The ground-state spin of Ni₁₀ as a gyroelongated square bipyramid

All 10 sites are Ni²⁺ (s = 1). H = Σ J Sᵢ·Sⱼ over 24 bonds (model values, cm⁻¹):
J = 12 on 1–2, 1–4, 1–5, 1–6, 2–3, 2–6, 2–7, 3–4, 3–7, 3–8, 4–5, 4–8, 5–6, 5–8, 6–7, 7–8
J = −4 on 1–9, 2–9, 3–9, 4–9, 5–10, 6–10, 7–10, 8–10
Without diagonalizing, which total spin from 0 to 10 has the least energy E(S)? M is the total Sᶻ.

Bounds are rounded outwards (lower ones down, upper ones up). Differences and the percentage come from the printed bounds.

Lieb–Mattis fails on the loop 1–2–6–1, with its 3 antiferromagnetic bonds. A best collinear state turns 2, 4, 5, 7 down and frustrates 1–6, 2–7, 2–9, 3–8, 4–5, 4–9, 5–10, 7–10, for an energy −224 + 2×64 = −96 and |M| = 2. Others tie with it at |M| = 0.

S(A) sums the spins on the sites A, and a ⊗ b → c gives the sizes of two spins and of their sum. In a coupled state Sᵢ acts as gᵢS(A) (projection theorem), with g = 1 at first. Joining A to B adds the energy K times the product S(A)·S(B), where K = Σ J gᵢgⱼ over the bonds between them:
  Align S(1,3) to 2: g = 1/2.
  Align S(2,4) to 2: g = 1/2.
  Align S(5,7) to 2: g = 1/2.
  Align S(6,8) to 2: g = 1/2.
  S₉ with S₁₀, 1 ⊗ 1 → 0: product (0 − 2 − 2)/2 = −2, K = 0, energy 0.
  S(5,7) with S(6,8), 2 ⊗ 2 → 0: product (0 − 6 − 6)/2 = −6, K = 4×12×(1/2)×(1/2) = 12, energy −72.
  S(1,3) with S(2,4), 2 ⊗ 2 → 0: product (0 − 6 − 6)/2 = −6, K = 4×12×(1/2)×(1/2) = 12, energy −72.
So min E ≤ −2×72 = −144, with S = 0. A matrix-product state certifies E(0) ≤ −147.74. Any sector with a lower bound above that is out.

Split H − 48M into solvable pieces and their symmetry images, whose minima add up to a lower bound. M′ is a piece's own M:
  −4 S₁·S₉ is least at 1 ⊗ 1 → 2: 4×(−1) = −4; likewise S₂·S₉, S₃·S₉, S₄·S₉, S₅·S₁₀, S₆·S₁₀, S₇·S₁₀ and S₈·S₁₀
  3 S(1,2,6)² − 12M′ is least at spin 1: 3×2 − 12×1 = −6 [8 images]
  6 S(1,3)·S(2,4) − 12M′ is least at 2 ⊗ 2 → 1: 6×(−5) − 12×1 = −42; likewise S(5,7)·S(6,8)
Bonds in several pieces get their full J: 2×6 = 12 on 1–2, 1–5 (and bonds equivalent by symmetry). The pieces' fields total 4×12 = 48 on 1…8; 0 on 9, 10. The field missing on single spins costs at most 2×48×1 = 96. Subtract the squares' s(s+1) terms, 144. The sum is −8×4 − 8×6 − 2×42 − 96 − 144 = −404, so at M = S, E(S) ≥ −404 + 48S. That reaches −147.74 at S ≈ 5.34, and excludes S ≥ 6.

A moment bound minimizes ⟨H⟩ requiring only ⟨O†O⟩ ≥ 0 for spin polynomials O of a given degree (at degree 3, scalars and vectors on connected sites), and that S² acts as S(S+1) in the moments used. Optimality adds two facts about a sector's lowest state: ⟨[H, Sᵢ·Sⱼ×Sₖ]⟩ = 0, and ⟨[O, [H, O]]⟩ ≥ 0 for O = Σ c Sᵢ·Sⱼ. Certified bounds on E(S) (costs are for S = 0), with a dash where one wasn't run:
S | multiplets | degree 1 (7 moments, <0.1 s) ≥ | degree 2 (99, <0.1 s) ≥ | + optimality (99, 0.1 s) ≥ | + degree 3 (821, 2 s) ≥ | trial ≤
0 | 603 | −197.34 | −150.54 | −149.72 | −148.02 | −147.74
1 | 1585 | −196.78 | −150.43 | −149.74 | −148.03 | −147.69
2 | 2025 | −195.66 | −149.93 | −149.43 | −147.83 | −147.60
3 | 1890 | −193.99 | −144.37 | – | – | –
4 | 1398 | −189.15 | −129.47 | – | – | –
5 | 837 | −175.42 | −104.86 | – | – | –
The spins not listed are already excluded.

Degree 1 removes none; degree 2 removes S = 3, 4 and 5; optimality removes none; degree 3 removes none. E(0) is enclosed to 0.28 cm⁻¹ (0.19% of 147.74). The bounds don't decide among S = 0, 1 and 2. The trial energy for S = 1 is 0.05 cm⁻¹ above that for 0, and E(1) is enclosed to 0.34.

Uncertified, symmetrized ⟨Sᵢ·Sⱼ⟩ at S = 0 in the last relaxation (trial state in brackets), for one bond of each symmetry class: −1.42 (−1.43) on 1–2, −0.12 (−0.10) on 1–5, 0.03 (0.01) on 1–9.